Three protons and three neutrons in the 0d5/2 shell with pairing and a quadrupole force: bounds on the lowest I = 1, T = 0 level

Three protons and three neutrons occupy one j = 5/2 orbit, a finite basis of 12 states, as in the simplest model of ²²Na on a ¹⁶O core. In MeV,
H = −3 n₀ − 0.66 n₁ − 0.1 n₂ + 0.41 n₃ + 0.5 n₄ − 0.36 n₅,
where n_J counts the pairs of angular momentum J = 0, …, 5 (isospin 1 for even J, 0 for odd). The pair energies are those of a quadrupole–quadrupole attraction, rounded, with a further 2 MeV of attraction for J = 0. Bound E, the lowest of the three levels with total spin I = 1 and isospin T = 0.

Bounds are rounded outwards (lower ones down, upper ones up), and the certificate's collected terms down. Gaps and percentages come from the printed numbers.

⟨H⟩ depends only on the mean n_J ≥ 0, so minimizing it under any conditions that every state obeys bounds E from below. There are 6·5/2 = 15 pairs, so E ≥ 15·(−3) = −45. Written as a sum over pairs, T² fixes Y = n₀ + n₂ + n₄ at T(T + 1)/2 + 3·6·4/8 = 9. Likewise I² fixes X = 2 n₁ + 6 n₂ + 12 n₃ + 20 n₄ + 30 n₅ at I(I + 1) + 6·4·j(j + 1) = 2 + 210 = 212. These sum rules give −23.56, at n₀ = 37/5, n₄ = 8/5 and n₅ = 6.

The square of the rank-k multipole operator (k = 2, …, 5) can't be negative. Recoupled into pairs, it is G_k = 6 + 2 Σ R_k(J) n_J ≥ 0, with R_k(J) = −6(−1)^J{5/2 5/2 J; 5/2 5/2 k} (a 6j symbol). The isovector one (k ≥ 1) is G′_k = 18 + 2 (Σ_(J even) − 3 Σ_(J odd)) R_k(J) n_J ≥ 0. The SO(5) quasi-spin Casimir gives n₀ = [(6 − v)(12 − v)/4 + t(t + 1)]/6 at seniority v and reduced isospin t. State counting allows (v, t) = (2, 0), (4, 1) and (6, 0), with n₀ = 5/3, 1 and 0, so n₀ ≤ 5/3.

Of these 10 inequalities the minimum violates five. Each step imposes the violated one that raises the bound most. Only the closest runners-up are named, and bounds come from the unrounded minima.
1. Imposing n₀ ≤ 5/3 gives E ≥ −8.03, at n₀ = 5/3, n₁ = 3/7, n₂ = 22/3 and n₅ = 39/7. In its place, G₅ (which was −8.9) would give −13.77, G′₁ (which was −22) would give −15.64 and G₃ (which was −8.8) would give −17.04.
2. G′₁ = 18 − (70 n₀ − 186 n₁ + 46 n₂ − 66 n₃ − 10 n₄ + 150 n₅)/35 is −116/7 there. Imposing G′₁ ≥ 0 gives E ≥ −6.86, at n₀ = 5/3, n₁ ≈ 1.723, n₂ ≈ 4.744, n₄ = 145/56 and n₅ ≈ 4.277. In its place, G₅ (which was −1.9) would give −7.40.
Now all 10 hold. For a certificate, subtract the conditions with rounded multipliers, collect terms, and give all 15 pairs the lowest coefficient:
H ≥ H − 2.643 (5/3 − n₀) − 0.07031 G′₁ − 0.8868 (Y − 9) − 0.03482 (X − 212)
≥ 9.6924 − 1.1032 n₀ − 1.1033 n₁ − 1.1034 n₂ − 0.1405 n₃ − 1.1033 n₄ − 1.1033 n₅
≥ 9.6924 − 15·1.1034 ≥ −6.86.
Leaving out one group at a time, the linear program falls to −9.96 without seniority and to −7.40 without the G′_k, and can spare the even-rank G_k or the odd-rank G_k.

Trial states in this sector bound E from above. One of greatest G₂, with n_J ≈ 1.22, 1.59, 3.83, 1.41, 3.95, 2.99, gives E ≤ −3.60. The best I = 1, T = 0 vector in 45 determinants (30 ms), with n_J ≈ 1.59, 1.67, 2.80, 1.68, 4.61, 2.65, gives E ≤ −4.11. The best vector's excess of 2.75 MeV over −6.86 comes from the certificate's terms (multiplier times value in the unrounded state), led by 0.9629·1.68 for n₃ (59%), 0.07031·13.1 for G′₁ (33%) and 2.643·0.0777 for (5/3 − n₀) (7%). The other 1% is rounding.

For O of the form a†a†a† (T1) or a†a†a (T2), the three-body terms of O†O + OO† ≥ 0 cancel, which leaves 25 matrix conditions on the n_J, of size ≤ 6. Step 2 violates 14, above all T2 at rank 3/2 and isospin 3/2. That one implies 33 n₀ + 55 n₁ + 15 n₂ + 132 n₃ + 45 n₄ − 125 n₅ ≥ 0, where step 2 has −197, and this cut alone gives −6.12. With all 25, a minimum (uncertified) has n_J ≈ 1.67, 1.87, 3.15, 1.00, 4.18, 3.12.
conditions | E ≥ | gap | time
sum rules | −23.56 | 508% | <1 ms
linear program | −6.86 | 72% | 1 ms
+ T1 | −5.32 | 32% | 20 ms
+ T2 | −5.18 | 28% | 40 ms
Gaps to the upper bound are shares of the 3.83 MeV of binding below −0.28, the mean energy of all T = 0 states. So −5.18 ≤ E ≤ −4.11 MeV, with the lower bound from the T2 row, whose own certificate isn't printed.

For 6 nucleons and I = 1, each isospin has its own value of Y, and so its own two lower bounds and upper bound:
T | levels | linear program | + T1, T2 | E ≤
0 | 3 | −6.86 | −5.18 | −4.11
1 | 1 | −3.15 | −2.08 | −0.62
2 | 1 | −0.75 | −0.29 | 1.32
This proves that T = 0 lies lowest, by at least 2.03 MeV.